Density-matrix bounds for the H₇⁻ chain as it expands, (8e, 7o)

The 7 protons lie in order on a line, with the spacing r = 0.8, 1, 1.3, 1.6, 2, 2.5 and 3 Å. At each point H is the Coulomb Hamiltonian of 8 electrons in the 7 natural orbitals of a ¹Ag CASSCF/cc-pVDZ solution. This finite model is defined by its integrals in double precision, and its lower bounds say nothing about the continuum.

Orbitals at 1 Å (D2h labels; main atomic weights):
1 (ag): σ; H3/H5 1s 45%, H4 1s 28%
2 (b₁u): σ; H2/H6 1s 49%, H3/H5 1s 27%
3 (ag): σ; H1/H7 1s 51%, H2/H6 1s 24%
4 (b₁u): nonbonding σ; H1/H7 1s 52%, H3/H5 1s 44%
5 (ag): σ*; H1/H7 1s 37%, H2/H6 1s 29%, H4 1s 26%
6 (b₁u): σ*; H2/H6 1s 49%, H3/H5 1s 27%
7 (ag): σ*; H3/H5 1s 40%, H4 1s 24%, H2/H6 1s 23%

E(r) is H's lowest singlet eigenvalue, in millihartree (mEh) from −3.767 hartree. The correlation energy will mean its depth below the restricted Hartree–Fock solution of H that is reached from Φ, the closed-shell determinant of these orbitals with most weight in that state. How do the lower bounds hold up along this path, and do MP2 or coupled cluster fall below them?

Energy bounds are rounded outwards (lower ones down, upper ones up), and MP2, CCSD and CCSD(T) energies towards E. The bounds' gaps, and the percentages that follow, come from the printed numbers.

⟨H⟩ is linear in the one- and two-electron density matrices (the moments), so its minimum under conditions that every state obeys is a lower bound, here certified in interval arithmetic. The minimizing moments are called the optimum. With annihilators a, occupations n = a†a and their total N, ⟨B†B⟩ ≥ 0 for any linear combination B of monomials aa (D), a†a† (Q) or a†a (G). For aaa (T1) or a†aa (T2), the three-electron terms cancel in ⟨B†B + BB†⟩ ≥ 0. The moments are spin-invariant, and obey the sum rules ⟨X(N − 8)⟩ = ⟨XS_z⟩ = 0 for X = 1 or a†a.

Full CI gives the trial state Ψ (¹Ag), which is numerically exact, so the gaps below are the lower bounds' own slack.
r | natural occupations | weight of Φ | correlation energy | E ≤
0.8 Å | 1.99 1.99 1.98 1.96 0.05 0.02 0.01 | 0.96 | 55.3 | 70.009
1 Å | 1.99 1.98 1.97 1.95 0.07 0.03 0.01 | 0.94 | 64.4 | −65.687
1.3 Å | 1.98 1.96 1.93 1.90 0.13 0.07 0.04 | 0.89 | 90.3 | −24.378
1.6 Å | 1.95 1.94 1.85 1.81 0.23 0.14 0.08 | 0.79 | 131 | 83.895
2 Å | 1.89 1.87 1.68 1.62 0.43 0.32 0.19 | 0.59 | 212 | 205.57
2.5 Å | 1.92 1.62 1.38 1.27 0.74 0.62 0.44 | 0.31 | 351 | 285.89
3 Å | 1.99 1.24 1.16 1.06 0.94 0.84 0.76 | 0.13 | 499 | 310.936

Lower bounds, with each gap as a share of the correlation energy:
r | DQ | DQG | DQG+T1 | DQG+T1+T2
0.8 Å | −39.1 (197%) | 62.15 (14%) | 67.54 (4.5%) | 69.841 (0.30%)
1 Å | −220.9 (241%) | −76.16 (16%) | −68.45 (4.3%) | −65.918 (0.36%)
1.3 Å | −476 (500%) | −40.48 (18%) | −28.47 (4.5%) | −24.833 (0.50%)
1.6 Å | −574 (502%) | 59.0 (19%) | 76.99 (5.3%) | 82.714 (0.90%)
2 Å | −538 (351%) | 166.6 (18%) | 194.57 (5.2%) | 202.27 (1.6%)
2.5 Å | −443 (208%) | 248.1 (11%) | 278.92 (2.0%) | 283.42 (0.70%)
3 Å | −337 (130%) | 296.38 (2.9%) | 310.209 (0.15%) | 310.775 (0.032%)
mean seconds | 0.1 | 0.2 | 0.4 | 2.2

Next is the DQG optimum, uncertified. An eigenvalue is the least value of a condition's mean square over B with coefficients of norm 1 (– if above −10⁻⁵). At 2 Å, 2.5 Å and 3 Å another singlet is so close that the optimum may resemble a mixture of states.
r | DQG gap | largest difference from Ψ's occupations | T1 eigenvalue | T2 eigenvalue | gap closed by T1
0.8 Å | 7.859 | 0.0068 | −0.0032 | −0.0047 | 69%
1 Å | 10.473 | 0.015 | −0.0062 | −0.0081 | 74%
1.3 Å | 16.102 | 0.042 | −0.012 | −0.016 | 75%
1.6 Å | 24.895 | 0.094 | −0.025 | −0.033 | 72%
2 Å | 38.97 | 0.15 | −0.055 | −0.076 | 72%
2.5 Å | 37.79 | 0.19 | −0.090 | −0.14 | 82%
3 Å | 14.556 | 0.22 | −0.13 | −0.19 | 95%

At 1 Å, Ψ has the leading weights |2222000⟩ 0.944, |2220200⟩ 0.016, |2211110⟩ 0.0095 (digits are occupations of that point's natural orbitals, in order). The DQG optimum violates T1, for example on orbitals 1, 3 [σ], 4 [nonbonding σ] and 6, 7 [σ*]. Take B₁ = a₆↑a₄↑a₁↓ and B₂ = a₇↑a₃↑a₁↓ (braces are anticommutators).
rounded mean of | Ψ | DQG
{B₁†, B₁} = n₁↓n₄↑n₆↑ + (1−n₁↓)(1−n₄↑)(1−n₆↑) = 1 − n₁↓ − n₄↑ − n₆↑ + n₁↓n₄↑ + n₁↓n₆↑ + n₄↑n₆↑ | 0.0071 | 0.0049
{B₂†, B₂} = n₁↓n₃↑n₇↑ + (1−n₁↓)(1−n₃↑)(1−n₇↑) | 0.0040 | 0.0022
{B₁†, B₂} = [n₁↓ + (1−n₁↓)]a†₄↑a†₆↑a₇↑a₃↑ = a†₄↑a†₆↑a₇↑a₃↑ | 0.0029 | 0.0040
In the last column the cross term's size exceeds the Cauchy–Schwarz limit √(0.0049×0.0022) = 0.0033. For B = B₁ − B₂, ⟨B†B + BB†⟩ = 0.0049 + 0.0022 − 2×0.0040 = −0.0009, against 0.0053 in Ψ. Alone, this 2×2 block gives E ≥ −76.14, closing 0.2% of the gap.

That optimum also violates T2, for example on orbitals 3 [σ], 4 [nonbonding σ] and 5, 6, 7 [σ*]. Take B₁ = a†₅↓a₇↑a₄↑, B₂ = a†₇↓a₆↑a₃↑ and B₃ = a†₆↓a₇↑a₃↑, with {B₁†, B₂} = 0.
rounded mean of | Ψ | DQG
{B₁†, B₁} = n₄↑(1−n₅↓)n₇↑ + (1−n₄↑)n₅↓(1−n₇↑) = n₅↓ − n₄↑n₅↓ + n₄↑n₇↑ − n₅↓n₇↑ | 0.0218 | 0.0241
{B₂†, B₂} = n₃↑n₆↑(1−n₇↓) + (1−n₃↑)(1−n₆↑)n₇↓ | 0.0083 | 0.0056
{B₃†, B₃} = n₃↑(1−n₆↓)n₇↑ + (1−n₃↑)n₆↓(1−n₇↑) | 0.0085 | 0.0055
{B₁†, B₃} = −[n₇↑ + (1−n₇↑)]a†₄↑a†₆↓a₅↓a₃↑ = −a†₄↑a†₆↓a₅↓a₃↑ | −0.0094 | −0.0107
{B₂†, B₃} = −[n₃↑ + (1−n₃↑)]a†₆↑a†₆↓a₇↓a₇↑ = −a†₆↑a†₆↓a₇↓a₇↑ | −0.0027 | −0.0037
For B = B₁ + B₂ + 2B₃, the last column gives ⟨B†B + BB†⟩ = 0.0241 + 0.0056 + 4×0.0055 − 4×0.0107 − 4×0.0037 = −0.0059, against 0.0157 in Ψ. Alone, this 3×3 block gives E ≥ −76.14, closing 0.2% of the gap.

At 2 Å, where the DQG gap is largest in mEh, Ψ has the leading weights |2222000⟩ 0.589, |2211110⟩ 0.112, |2220200⟩ 0.062. The DQG optimum violates T2, for example on orbitals 1, 2 [σ] and 6, 7 [σ*]. Take B₁ = a†₇↓a₇↑a₂↓ and B₂ = a†₆↓a₇↑a₁↓.
rounded mean of | Ψ | DQG
{B₁†, B₁} = n₂↓n₇↑(1−n₇↓) + (1−n₂↓)(1−n₇↑)n₇↓ = n₇↓ + n₂↓n₇↑ − n₂↓n₇↓ − n₇↑n₇↓ | 0.040 | 0.020
{B₂†, B₂} = n₁↓(1−n₆↓)n₇↑ + (1−n₁↓)n₆↓(1−n₇↑) | 0.041 | 0.010
{B₁†, B₂} = −[n₇↑ + (1−n₇↑)]a†₂↓a†₆↓a₇↓a₁↓ = −a†₂↓a†₆↓a₇↓a₁↓ | 0.013 | 0.028
In the last column the cross term's size exceeds the Cauchy–Schwarz limit √(0.020×0.010) = 0.014. For B = B₁ − B₂, ⟨B†B + BB†⟩ = 0.020 + 0.010 − 2×0.028 = −0.026, against 0.055 in Ψ. Alone, this 2×2 block gains next to nothing.

That optimum also violates T1, for example on orbitals 1, 2 [σ] and 7 [σ*]. For B = a₇↓a₂↑a₁↑, {B†, B} = n₁↑n₂↑n₇↓ + (1−n₁↑)(1−n₂↑)(1−n₇↓) = 1 − n₁↑ − n₂↑ − n₇↓ + n₁↑n₂↑ + n₁↑n₇↓ + n₂↑n₇↓ has the mean 0.017 in Ψ, but −0.009 in that optimum. Alone, this inequality gains next to nothing.

At 3 Å, Ψ has the leading weights |2222000⟩ 0.134, |2211110⟩ 0.122, |2220200⟩ 0.092. The DQG optimum violates T1, for example on orbitals 2, 3 [σ] and 5, 6, 7 [σ*]. Take B₁ = a₇↑a₅↑a₂↑ and B₂ = a₆↑a₅↑a₃↑.
rounded mean of | Ψ | DQG
{B₁†, B₁} = n₂↑n₅↑n₇↑ + (1−n₂↑)(1−n₅↑)(1−n₇↑) = 1 − n₂↑ − n₅↑ − n₇↑ + n₂↑n₅↑ + n₂↑n₇↑ + n₅↑n₇↑ | 0.055 | 0.074
{B₂†, B₂} = n₃↑n₅↑n₆↑ + (1−n₃↑)(1−n₅↑)(1−n₆↑) | 0.054 | 0.060
{B₁†, B₂} = [n₅↑ + (1−n₅↑)]a†₂↑a†₇↑a₆↑a₃↑ = a†₂↑a†₇↑a₆↑a₃↑ | −0.028 | −0.085
In the last column the cross term's size exceeds the Cauchy–Schwarz limit √(0.074×0.060) = 0.067. For B = B₁ + B₂, ⟨B†B + BB†⟩ = 0.074 + 0.060 − 2×0.085 = −0.036, against 0.053 in Ψ. Alone, this 2×2 block, the better of two tried, gives E ≥ 296.40, closing 0.1% of the gap.

MP2, CCSD (iterated from the CISD amplitudes) and CCSD(T) are floating-point values for the same H, on the restricted Hartree–Fock solution that Φ relaxes to. A value below a lower bound is marked with the first rung that shows it. A – means that the method was not run, the reference being too poor, or did not converge. A ? means that the printed bounds do not decide. Unmarked values lie above E.
r | HOMO–LUMO gap (hartree) | MP2 | CCSD | CCSD(T)
0.8 Å | 0.54 | 81.5 | 70.55 | 70.126
1 Å | 0.48 | −48.3 | −65.02 | −65.537
1.3 Å | 0.37 | 7.5 | −23.30 | −24.182
1.6 Å | 0.29 | 138.0 | 85.67 | 83.930
2 Å | 0.22 | 302.4 | 207.09 | 202.9 ?
2.5 Å | 0.15 | 442.5 | 185.1 < DQG | 155.9 < DQG
3 Å | 0.11 | 497.1 | – | –
CCSD is below this H's exact energy at 2.5 Å, by at least 283.42 − 185.1 = 98.32 mEh (28% of the correlation energy). CCSD(T) is below this H's exact energy at 2.5 Å, by at least 283.42 − 155.9 = 127.52 mEh (36% of the correlation energy).

One point's lower bound and another's upper bound enclose E(3 Å) − E(1 Å), which the trial energies put at 376.623.
conditions | at least | at most | width over that
DQG | 296.38 − (−65.687) = 362.067 | 310.936 − (−76.16) = 387.096 | 6.6%
DQG+T1 | 310.209 − (−65.687) = 375.896 | 310.936 − (−68.45) = 379.386 | 0.93%
DQG+T1+T2 | 310.775 − (−65.687) = 376.462 | 310.936 − (−65.918) = 376.854 | 0.10%
DQG proves that 1 Å is the lowest of these points in this orbital space, whereas DQ cannot rule out 1.3 Å, 1.6 Å, 2 Å, 2.5 Å or 3 Å.